Fermions at fillings 1/3, 4/9 and 2/3 of the lowest Landau level, with V₁ = 1, V₃ = 0.2 and V₇ = 0.5

Spin-polarized fermions on the infinite plane are confined to the lowest Landau level, with ν particles per flux quantum. A pair with relative angular momentum m costs Vₘ, with V₁ = 1, V₃ = 0.2 and V₇ = 0.5, and all others zero. We bound e, the least energy per particle, in this projected model.

Bounds are rounded outwards: lower ones down, and upper ones (the trial states' energies) up. Gaps and percentages come from the printed numbers.

The guiding centres Rⱼ have a structure factor s = ⟨|Σⱼ exp(ik·Rⱼ)|²⟩/N ≥ 0, averaged over angles and without the mean density's peak. Write x = k² and [f] = ∫s f exp(−x/2) dx. A particle has on average aₘ = 2ν − 2(−1)ᵐ + [Lₘ] ≥ 0 partners of relative angular momentum m, with Laguerre's Lₘ(x). The statistics make aₘ = 0 for even m. Pairs of holes can't be negative in number either, so aₘ ≥ 8 − 4/ν for odd m. With U = L₁ + 0.2L₃ + 0.5L₇ = 17/10 − (51/10)x + (111/20)x² − (59/20)x³ + (35/48)x⁴ − (7/80)x⁵ + (7/1440)x⁶ − (1/10080)x⁷, e = ½ΣVₘaₘ = 1.7ν + 1.7 + [U]/2. Since s ≥ 0, any W ≤ U has [W] ≤ [U]. A certificate is a W whose moment the constraints bound from below. Interval arithmetic proves each inequality for all x > 0.

Those are the pair constraints. For three-fermion operators O, ⟨O†O + OO†⟩ ≥ 0 gives matrix conditions on the same unknowns. T2 is for a pair with odd m and a hole with angular momentum j about it, up to some m + j. Its diagonal is aₘ/4 + [ψ] ≥ 1, where ψ = 2(i!/(i + l)!) xˡ Lᵢ⁽ˡ⁾(x)² exp(−x/2), i = min(m, j) and l = |m − j|. T1 is for three particles, up to some total angular momentum, and starts with 3a₁ + a₃ ≥ 16 − 16/(3ν).

ν = 1/3. Use T2 for m = 1 and j = 2, with ψ = x(2 − x)² exp(−x/2). The optimum with pair constraints alone violates it, with a₁/4 + [ψ] = 0.952.
W = −0.7398L₀ + 0.700475L₁ − 0.3764L₂ − 0.0585L₄ + 0.0105L₆ + 0.5078L₇ + 0.0031L₈ + 0.0005L₉ − 0.0003L₁₀ + 0.3587ψ = 0.047375 − 3.357575x + 10.1852x²/2 − 17.9286x³/6 + 18.089x⁴/24 − 10.8878x⁵/120 + 3.6309x⁶/720 − 0.5146x⁷/5040 − 0.0059x⁸/40320 + 0.0025x⁹/362880 − 0.0003x¹⁰/3628800 + 0.3587ψ ≤ U

x | 0.5 | 1 | 2.2 | 4.2 | 7 | 9.4 | 15
U | 0.212 | −0.154 | −0.971 | −3.442 | −3.579 | −24.56 | 107
W | −0.373 | −0.320 | −0.972 | −3.442 | −3.596 | −24.56 | 107

So [W] = −4.38165 − 0.09475ν + 0.6108a₁ + 0.5078a₇ + 0.0005a₉ + 0.3587(a₁/4 + [ψ] − 1), and e ≥ 34/15 − 132397/60000 = 0.06005.

ν = 4/9. Take W = U.

So [W] = −37/9 + 0.4a₁ + 0.5a₇ + 0.2(3a₁ + a₃ − 4), and e ≥ 221/90 − 37/18 = 0.4.

ν = 2/3. Use T2 for m = 1 and j = 2, with ψ = x(2 − x)² exp(−x/2). The optimum with pair constraints alone violates it, with a₁/4 + [ψ] = 0.976.
W = −0.75L₀ + 0.7L₁ − 0.39L₂ − 0.07L₄ + 0.01L₆ + 0.51L₇ + 0.36ψ = 0.01 − 3.27x + 10.05x²/2 − 17.77x³/6 + 17.93x⁴/24 − 10.77x⁵/120 + 3.58x⁶/720 − 0.51x⁷/5040 + 0.36ψ ≤ U

x | 0.5 | 1 | 2.2 | 3.8 | 7 | 9.6 | 15
U | 0.212 | −0.154 | −0.971 | −3.199 | −3.579 | −27.51 | 107
W | −0.380 | −0.316 | −0.974 | −3.228 | −3.643 | −27.92 | 101

So [W] = −67/30 + 0.61(a₁ − 2) + 0.51(a₇ − 2) + 0.36(a₁/4 + [ψ] − 1), and e ≥ 17/6 − 67/60 = 103/60.

Upper bounds come from Hartree–Fock states. Uniform occupation gives 2νΣVₘ, and each density wave adds its direct energy less its exchange. Laughlin's 1/p state has aₘ = 0 for m < p, so its energy is at most the largest that the constraints then allow. Each crystal starts as named and is iterated towards self-consistency, which changes its pattern where marked. Five crystals that converged poorly are left out.

State | ν = 1/3 | ν = 4/9 | ν = 2/3
uniform occupation | 1.134 | 1.512 | 2.267
stripes | 0.662 (period 3.6) | 1.061 (period 3.5) | 2.031 (period 3.6)
triangular Wigner crystal | 0.658 | 0.971 | 2.029 (of holes)
triangular crystal of 3-particle bubbles | 1.049 | 1.069 (relaxed to another pattern) | 2.225 (of holes)
Laughlin fluid | 1.409 (1/3) | – | –
triangular crystal of 2-particle bubbles | – | 1.314 | –
domains of Laughlin's 1/3 and 2/3 | – | 1.907 | 2.405

Optimized lower bounds follow, first from the pair constraints up to a given m, and last with one group of them left out.

Constraints | ν = 1/3 | ν = 4/9 | ν = 2/3 | Time
m ≤ 7 | 0 | 0.324 | 1.699 | 0.03 s
m ≤ 11 | 0.030 | 0.338 | 1.715 | 0.05 s
m ≤ 15 | 0.051 | 0.338 | 1.725 | 0.07 s
m ≤ 19 | 0.052 | 0.339 | 1.726 | 0.1 s
pairs and T1 to 15 | 0.052 | 0.496 | 1.726 | 0.2 s
pairs and T2 to 4 | 0.060 | 0.361 | 1.730 | 0.09 s
pairs and T2 to 10 | 0.150 | 0.560 | 1.775 | 0.4 s
pairs and T1 to 15 and T2 to 16 | 0.178 | 0.628 | 1.789 | 1 s
m ≤ 19 without aₘ ≥ 0 | −0.603 | 0.064 | 1.726 | –
m ≤ 19 without hole pairs | – | – | 1.398 | –

With gaps relative to the best trial energy:
At ν = 1/3, 0.178 ≤ e ≤ 0.658 (73%); T1 and T2 close 21% of the gap that pairs leave.
At ν = 4/9, 0.628 ≤ e ≤ 0.971 (35%); T1 and T2 close 46% of the gap that pairs leave.
At ν = 2/3, 1.789 ≤ e ≤ 2.029 (12%); T1 and T2 close 21% of the gap that pairs leave.

The first amplitudes at the relaxations' optima are uncertified, and 0 means under 0.0005.

m | 1 | 3 | 5 | 7
ν = 1/3: aₘ with pair constraints | 0 | 0.53 | 4.92 | 0
with T1 and T2 | 0 | 1.78 | 2.41 | 0
in the best trial state | 0.29 | 1.39 | 2.09 | 1.49
ν = 4/9: aₘ with pair constraints | 0 | 3.39 | 3.17 | 0
with T1 and T2 | 0.40 | 3.14 | 1.76 | 0.45
in the best trial state | 0.83 | 2.31 | 2.05 | 1.29
ν = 2/3: aₘ with pair constraints | 2.00 | 2.26 | 4.46 | 2.00
with T1 and T2 | 2.00 | 2.89 | 3.20 | 2.00
in the best trial state | 2.15 | 2.70 | 3.05 | 2.75